Stark shift of BrSN at 10 kV/cm

Treat BrSN as a rigid rotor with principal axes a, b and c, ignoring nuclear spin. Its calculated dipole (B3LYP/def2-TZVPPD) is 0.76 D along the a axis and 1.72 D along the b axis. With no angular momentum about the field, a state is a function of the field's direction n = (x, y, z) in the frame (a, b, c). In GHz, with its rounded rotational constants, a coupling of 0.5034 per D·kV/cm and L = −i n×∇ on the unit sphere,

H = 40.4 L_x² + 2.44 L_y² + 2.3 L_z² − 3.83x − 8.66y.

Bound its lowest eigenvalue E, and how well 10 kV/cm orients the dipole. All claims are about this model, not about experiment.

Bounds, including derived ones and any figure marked "at least", are rounded outwards (lower ones down, upper ones up), and the field term's minimum is rounded down. Gaps and percentages come from the printed bounds.

The field term alone gives E ≥ −9.46914. To use the kinetic energy, take Barta's bound E ≥ min Hψ/ψ with ψ = exp(k·n). The linear part of this local energy is (4.74k_x − 3.83)x + (42.7k_y − 8.66)y, when k_z = 0, and the rest is −40.4(n×k)_x² − 2.44(n×k)_y² − 2.3(n×k)_z². Cancelling the linear part, with k ≈ (0.808, 0.203, 0), proves E ≥ −3.26. The better choice k = (0.5, 0.18, 0) has

Hψ/ψ ≈ −1.46x − 0.974y − 0.0745x² + 0.414xy − 0.575y² − 1.919z².

Add 1.919(x² + y² + z² − 1), which is zero, and complete the squares:

1.844(x + 0.1122y − 0.3958)² + 1.321(y − 0.3067)² + 4×10⁻⁵ z² − 2.3322.

Done in exact fractions, this gives E ≥ −2.333.

From above, k = (0.66, 0.2, 0) has |⟨n⟩| = coth 2|k| − 1/(2|k|) = 0.410327, with |k| = 0.689638, and energy (0.410327/0.689638)(2.37·0.66² + 21.35·0.2² − 3.83·0.66 − 8.66·0.2). Hence E ≤ −1.412.

For a convergent ladder, keep the spherical harmonics up to J, and within the rest replace the field term by its minimum, about −9.46914. That lowers H and leaves only shell J + 1 coupled; higher shells lie above 2.3(J + 2)(J + 3) − 9.46914. At J = 0 the coupled levels solve E = −3.83²/[3(−4.729 − E)] − 8.66²/[3(33.231 − E)], the rest of shell 1 lies at 33.371, and the bound is the least of all these.

J | lower | Ritz (upper) | gap/|E| | time
0 | −5.7 | 0 | 400% | 6 ms
1 | −1.461 | −1.367 | 6.6% | 6 ms
2 | −1.42657 | −1.42604 | 0.037% | 6 ms
3 | −1.4265007 | −1.4264987 | 0.00014% | 7 ms
4 | −1.4265004 | −1.4265003 | 7.0×10⁻⁶% | 9 ms

So the exponentials miss E by 64% from below and 1.0% from above, and the ladder passes them at J = 1 and J = 2. Second-order perturbation theory, −(3.83²/4.74 + 8.66²/42.7)/3 = −1.617, is too low by at least 0.19. Harmonic libration about the field, with quanta 6.600 and 25.45, gives half their sum less 9.46914, or 6.556, too high by at least 7.9. Taken alone, the dipole along a gives [−0.90770, −0.90769] and the dipole along b gives [−0.58341, −0.58340]; their sum is too low by at least 0.064.

E is concave in the field, and its slope against the relative field is −√(3.83² + 8.66²)⟨cos⟩, for the angle between dipole and field. At 9.9 and 10.1 kV/cm it is at least −1.40088 and −1.45231, against at most −1.4265 midway. So (−1.40088 + 1.4265)/0.01 ≤ √(3.83² + 8.66²)⟨cos⟩ ≤ (−1.4265 + 1.45231)/0.01, and for BrSN ⟨cos⟩ lies in [0.2705, 0.2726]. The last Ritz state has ⟨n⟩ = (0.4, 0.12, 0), uncertified, for a dipole along (0.404, 0.915, 0). The next eigenvalue of this H, 4.74 above E without a field, lies in [4.836160, 4.836161] by the last row's matrices, which is 6.26266 to 6.26267 above it.

Gaps and ratios use the printed bounds unless stated. Intermediate decimals and uncertified values are each rounded from full precision, but the libration estimate uses the printed ones. The comparisons with E use the table's best bounds, which are tighter than the worked exponentials'.